Weighted clusters for the spin-1/2 ring-exchange model on a six-coordinated tetragonal net, J = (1, 1), K = −0.2

Spins 1/2 sit on an infinite six-coordinated tetragonal net. Its 3D cell has four sites (A1 to A4), and A2(−1,0,−1) is A2 shifted by (−1,0,−1) cells. Each cell's twelve bonds form two symmetry classes:
class 1, J₁ = 1: A1–A2, A1–A2(−1,0,−1), A1–A3, A1–A3(0,1,−1), A2–A4, A2–A4(0,1,1), A3–A4, A3–A4(−1,0,1) (making separate nets)
class 2, J₂ = 1: A1–A1(0,0,1), A2–A2(0,0,1), A3–A3(0,0,1), A4–A4(0,0,1) (making chains)
H = Σ J Sᵢ·Sⱼ + K Σ R counts each bond once, with K = −0.2 and ħ = 1. Each cell has a term R on the rings A1–A2(−1,0,−1)–A4(−1,1,0)–A3(0,1,−1) and A1–A2–A4–A3. It is the cyclic permutation of the four spins plus its inverse. Bound the ground-state energy per site, e.

Bounds are rounded outwards (lower ones down, upper ones up). Gaps and percentages come from the printed numbers.

Let c₁, c₂ be the means of ⟨S·S⟩ over each class and r that of ⟨R⟩ over the rings. Then e = 2c₁ + c₂ − 0.1 r. One bond has S·S = −3/4, 1/4 at total spin 0, 1, with levels −0.75, 0.25. R lies between −2 and 2. Term by term, e ≥ −3 × 0.75 − (1/2) × 0.4 = −2.4500.

Any state bounds e from above. These repeat a unit along the given cell vectors, perhaps with commuting or disjoint gates on top, so that interval arithmetic can evaluate them on the infinite lattice.
optimized unit | repeated by | e ≤
eight unentangled spins | (1,0,1) (0,1,1) (0,0,2) | −0.75 + 10⁻⁶
one 16-site cluster | (1,0,1) (1,0,−3) (0,1,1) | −0.8446
one 8-site cluster joined by two 4-site gates | (1,0,1) (0,1,1) (0,0,2) | −0.8925

For Anderson's cluster bound, spread one cell's total couplings, 8 for c₁, 4 for c₂ and −0.4 for r, over the matching terms in a cluster, to make an operator W. Averaged over its symmetry copies, ⟨W⟩ = 4e in the ground state, so e ≥ λ/4 for its lowest eigenvalue λ. The weights can be tuned, and other terms added with weights that cancel over equivalent places, since neither changes that average. These are six of 44 clusters tried with tuned weights, each the best trade-off of bound and simplicity in its size range, except IV, picked as a weaker contrast:
I, a hexagon with one of its 20 neighbours: A1, A2, A4, A4(0,0,1), A3(0,0,1), A1(0,0,1), A2(0,0,1)
II, A1 with its six neighbours and two further sites: A1, A1(0,0,1), A1(0,0,−1), A2, A3, A2(−1,0,−1), A3(0,1,−1), A4, A4(−1,1,0)
III, A1 with its six neighbours and four further sites: A1, A1(0,0,1), A1(0,0,−1), A2, A3, A2(−1,0,−1), A3(0,1,−1), A4, A4(−1,1,0), A1(0,0,2), A1(0,0,−2)
IV, a class-1 square with eight of its 16 neighbours: A1, A2, A4, A3, A1(0,0,1), A2(0,0,−1), A3(0,0,−1), A4(0,0,1), A1(0,0,−1), A2(0,0,1), A3(0,0,1), A4(0,0,−1)
V, A1 with its six neighbours and six further sites: A1, A1(0,0,1), A1(0,0,−1), A2, A3, A2(−1,0,−1), A3(0,1,−1), A4, A4(−1,1,0), A1(1,0,1), A1(−1,0,−1), A1(0,1,−1), A1(0,−1,1)
VI, a class-2 bond with its ten neighbours and four further sites: A1, A1(0,0,1), A1(0,0,−1), A1(0,0,2), A2, A3, A2(−1,0,0), A3(0,1,0), A4, A4(−1,1,1), A4(0,0,1), A4(−1,1,0), A2(0,0,1), A3(0,0,1), A2(−1,0,−1), A3(0,1,−1)

The table has certified lower bounds on e, with the number of free weights in brackets. The gap is from a row's best bound to the best trial state's energy, relative to 0.8675, that state's depth below the infinite-temperature energy −0.025.
cluster | sites | bonds by class | equal weights | tuned weights | added pair terms | added four-site terms | gap | seconds
I | 7 | 6+3 | −1.3307 | −1.3259 (3) | −1.3259 (7) | −1.3259 (28) | 50% | 0.1
II | 9 | 8+2 | −1.2047 | −1.0290 (1) | −1.0260 (3) | none free | 15% | 0.2
III | 11 | 8+4 | −1.3630 | −1.0290 (2) | −1.0248 (6) | none free | 15% | 0.5
IV | 12 | 12+8 | −1.2896 | −1.2670 (3) | −1.2666 (6) | −1.2664 (34) | 43% | 1
V | 13 | 12+2 | −1.2208 | −1.0285 (2) | −1.0220 (7) | not run | 15% | 1
VI | 16 | 16+9 | −1.1517 | −1.0221 (7) | −0.9978 (20) | not run | 12% | 29
On VI, tuned weights close 50% of the gap from −1.1517 and added pair terms 9.4%. The 11 sites of III beat the 12 of IV by 0.2416.

Number the sites of II from 1 to 9. Each row's terms share its weight evenly.
for | terms | equal weight | mean in a ground state of that W | tuned weight
c₁ | 1–4, 1–5, 1–6, 1–7 | 4 | −0.264 | 8.36
c₁ | 4–8, 5–8, 6–9, 7–9 | 4 | −0.497 | −0.36
c₂ | 1–2, 1–3 | 4 | −0.376 | 4
r | 1–4–8–5, 1–6–9–7 | −0.4 | 0.676 | −0.4
Equal weights let c₁ be −0.497 on 4–8 but −0.264 on the equivalent 1–4. Tuning gives these two terms the weights −0.090 and 2.1, and both means become −0.337 in a mixture of the tuned W's lowest states. For total Sᶻ = 1/2, 3/2, 5/2, 7/2, 9/2, W's lowest levels are −4.1159, −4.1159, −4.1153, −4.0655, 2.2000. With these rounded weights, interval Cholesky factorization proves W ≥ −4.1160, so e ≥ −1.0290.

That optimum still tells apart operators that the lattice makes equivalent. Added terms equalize the set below, the best of up to four tried, using one of the two further free weights.
added terms | mean beforehand | weight
S·S on 1–8, 1–9 | 0.219 | −1.98
S·S on 4–5, 6–7 | 0.250 | 1.98
The four earlier weights are now 8.7, −0.7, 4, −0.4. With this rounding, W ≥ −4.1040, so e ≥ −1.0260, a gain of 0.003.

The best lower bound is the table's entry for VI with added pair terms, whose certificate isn't printed. So −0.9978 ≤ e ≤ −0.8925, which is 0.1425 to 0.2478 below the unentangled state's −0.75. Diagonalizing 20 sites with periods (1,1,−1) (1,0,2) (0,1,2) gives an uncertified −0.7345, which the upper bound rules out for the infinite lattice.
uncertified mean | optimum of cluster VI | best trial state | difference × coefficient in e
c₁ | −0.3289 | −0.3100 | 0.0378
c₂ | −0.3069 | −0.2448 | 0.0621
r | 0.3295 | 0.2778 | 0.0052
The last column adds up to 0.1051, which differs from cluster VI's gap of 0.1053 owing to rounding.

Retuning cluster V, without added terms, at other values of K gives these bounds, beside its uncertified means:
K | e ≥ | c₁ | c₂ | r
−0.8 | −1.2580 | −0.31 | −0.23 | 1.03
−0.6 | −1.1627 | −0.32 | −0.26 | 0.87
−0.4 | −1.0846 | −0.33 | −0.29 | 0.68
0 | −0.9996 | −0.33 | −0.34 | 0.14
0.2 | −1.0030 | −0.32 | −0.35 | −0.21
0.6 | −1.1168 | −0.27 | −0.30 | −0.90
Used as a trial state at another K, the original ground state has energy e + (0.5 r)(K + 0.2), which can't be below that row's bound. Since e ≤ −0.8925, K = 0.2 gives r ≥ (−1.0030 + 0.8925)/0.2 ≥ −0.553 and K = −0.8 gives r ≤ (−1.2580 + 0.8925)/(−0.3) ≤ 1.219.